A Jastrow factor for the transverse-field Ising model on an open ladder of three rungs

Each site has a spin ½ with Pauli matrices X, Y, Z, and a string is a product of these. Enclose the lowest eigenvalue E₀ of
  (a) H = −Z₁Z₂ − Z₁Z₃ − Z₂Z₄ − Z₃Z₄ − Z₃Z₅ − Z₄Z₆ − Z₅Z₆ − 4X₁ − 4X₂ − 4X₃ − 4X₄ − 4X₅ − 4X₆
  (b) H = −2Z₁Z₂ − 2Z₁Z₃ − 4Z₂Z₄ − Z₃Z₄ − 2Z₃Z₅ − 2Z₄Z₆ − Z₅Z₆ − X₁ − 2X₂ − 2X₃ − 4X₄ − 2X₅ − X₆

Bounds are rounded outwards (lower ones down, upper ones up). Percentages come from the rounded numbers as printed.

(a) Call a bond broken if its ZZ term is positive, and let ψ be the product of a factor x for each broken bond. No off-diagonal element of H is positive, so the least value of Hψ/ψ is a lower bound (Barta). Flipping a spin multiplies ψ by x for each of its bonds that breaks, and by 1/x for each that heals. Divide the size of each ZZ coupling into shares for its first and second site. Then Hψ/ψ is a sum over sites of a field term, the coefficient of X times those factors, and a bond term, the shares of the broken bonds minus those of the others. Each site can be minimized separately. Take
bond | x | shares of its two sites
1–2 | 7/8 | 1/2, 1/2
1–3 | 7/8 | 1/2, 1/2
2–4 | 7/8 | 1/2, 1/2
3–4 | 7/8 | 1/2, 1/2
3–5 | 7/8 | 1/2, 1/2
4–6 | 7/8 | 1/2, 1/2
5–6 | 7/8 | 1/2, 1/2
Each line names a site's bonds, and gives its field term plus its bond term for every pattern, in binary order with 1 for broken (00, 01, 10, 11 for two bonds):
  sites 1 (1–2, 1–3), 2 (1–2, 2–4), 5 (3–5, 5–6) and 6 (4–6, 5–6), x = (7/8, 7/8), shares (1/2, 1/2): −49/16 − 1, −4, −4, −256/49 + 1; least −207/49
  sites 3 (1–3, 3–4, 3–5) and 4 (2–4, 3–4, 4–6), x = (7/8, 7/8, 7/8), shares (1/2, 1/2, 1/2): −343/128 − 3/2, −7/2 − 1/2, −7/2 − 1/2, −32/7 + 1/2, −7/2 − 1/2, −32/7 + 1/2, −32/7 + 1/2, −2048/343 + 3/2; least −3067/686
So E₀ ≥ −207/49 − 207/49 − 3067/686 − 3067/686 − 207/49 − 207/49 = −8863/343 ≥ −25.8397.

For an upper bound, take these blocks side by side (unnormalized, with Z = 1 on ↑):
  7|↑↑↑⟩ + 6|↑↑↓⟩ + 6|↑↓↑⟩ + 5|↑↓↓⟩ + 5|↓↑↑⟩ + 6|↓↑↓⟩ + 6|↓↓↑⟩ + 7|↓↓↓⟩ on sites 1, 2 and 3, with ⟨X₁⟩ = 71/73, ⟨X₂⟩ = ⟨X₃⟩ = 72/73, ⟨Z₂⟩ = ⟨Z₃⟩ = 0, ⟨Z₁Z₂⟩ = ⟨Z₁Z₃⟩ = 12/73
  7|↑↑↑⟩ + 5|↑↑↓⟩ + 6|↑↓↑⟩ + 6|↑↓↓⟩ + 6|↓↑↑⟩ + 6|↓↑↓⟩ + 5|↓↓↑⟩ + 7|↓↓↓⟩ on sites 4, 5 and 6, with ⟨X₄⟩ = ⟨X₅⟩ = 72/73, ⟨Z₄⟩ = ⟨Z₅⟩ = 0, ⟨X₆⟩ = 71/73, ⟨Z₄Z₆⟩ = ⟨Z₅Z₆⟩ = 12/73
A term's mean is the product of its parts' means in the blocks. This gives ⟨H⟩ = −12/73 − 12/73 − 12/73 − 12/73 − 4·(71/73) − 4·(72/73) − 4·(72/73) − 4·(72/73) − 4·(72/73) − 4·(71/73) = −1768/73 ≤ −24.2191.

Hence −25.8397 ≤ E₀ ≤ −24.2191, a gap of 6.7% of the trial energy's depth below the spectrum's mean (at 0). Numerically (uncertified) E₀ ≈ −24.4508, so the lower bound has 86% of the slack.

(b) Take
bond | x | shares of its two sites
1–2 | 3/5 | 1, 1
1–3 | 3/5 | 1/4, 7/4
2–4 | 2/3 | 1, 3
3–4 | 7/8 | 1/4, 3/4
3–5 | 2/3 | 1/2, 3/2
4–6 | 3/5 | 5/4, 3/4
5–6 | 3/5 | 3/4, 1/4
The site terms are
  site 1 (1–2, 1–3), x = (3/5, 3/5), shares (1, 1/4): −9/25 − 5/4, −1 − 3/4, −1 + 3/4, −25/9 + 5/4; least −7/4
  site 2 (1–2, 2–4), x = (3/5, 2/3), shares (1, 1): −4/5 − 2, −9/5, −20/9, −5 + 2; least −3
  site 3 (1–3, 3–4, 3–5), x = (3/5, 7/8, 2/3), shares (7/4, 1/4, 1/2): −7/10 − 5/2, −63/40 − 3/2, −32/35 − 2, −72/35 − 1, −35/18 + 1, −35/8 + 2, −160/63 + 3/2, −40/7 + 5/2; least −45/14
  site 4 (2–4, 3–4, 4–6), x = (2/3, 7/8, 3/5), shares (3, 3/4, 5/4): −7/5 − 5, −35/9 − 5/2, −64/35 − 7/2, −320/63 − 1, −63/20 + 1, −35/4 + 7/2, −144/35 + 5/2, −80/7 + 5; least −45/7
  site 5 (3–5, 5–6), x = (2/3, 3/5), shares (3/2, 3/4): −4/5 − 9/4, −20/9 − 3/4, −9/5 + 3/4, −5 + 9/4; least −61/20
  site 6 (4–6, 5–6), x = (3/5, 3/5), shares (3/4, 1/4): −9/25 − 1, −1 − 1/2, −1 + 1/2, −25/9 + 1; least −16/9
So E₀ ≥ −7/4 − 3 − 45/14 − 45/7 − 61/20 − 16/9 ≥ −19.2207.

For an upper bound, take these blocks side by side:
  |↑⟩ + 6|↓⟩ on site 1, with ⟨X₁⟩ = 12/37, ⟨Z₁⟩ = −35/37
  |↑↑⟩ + |↑↓⟩ + 2|↓↑⟩ + 7|↓↓⟩ on sites 2 and 4, with ⟨X₂⟩ = 18/55, ⟨Z₂⟩ = −51/55, ⟨X₄⟩ = 6/11, ⟨Z₄⟩ = −9/11, ⟨Z₂Z₄⟩ = 9/11
  |↑↑⟩ + |↑↓⟩ + 2|↓↑⟩ + 6|↓↓⟩ on sites 3 and 5, with ⟨X₃⟩ = 8/21, ⟨Z₃⟩ = −19/21, ⟨X₅⟩ = 13/21, ⟨Z₅⟩ = −16/21, ⟨Z₃Z₅⟩ = 16/21
  |↑⟩ + 5|↓⟩ on site 6, with ⟨X₆⟩ = 5/13, ⟨Z₆⟩ = −12/13
This gives ⟨H⟩ = −2·(−35/37)·(−51/55) − 2·(−35/37)·(−19/21) − 4·(9/11) − (−19/21)·(−9/11) − 2·(16/21) − 2·(−9/11)·(−12/13) − (−16/21)·(−12/13) − 12/37 − 2·(18/55) − 2·(8/21) − 4·(6/11) − 2·(13/21) − 5/13 ≤ −16.7618.

Hence −19.2207 ≤ E₀ ≤ −16.7618, a gap of 15% of the trial energy's depth below the spectrum's mean (at 0). Numerically E₀ ≈ −16.9689, so the lower bound has 92% of the slack.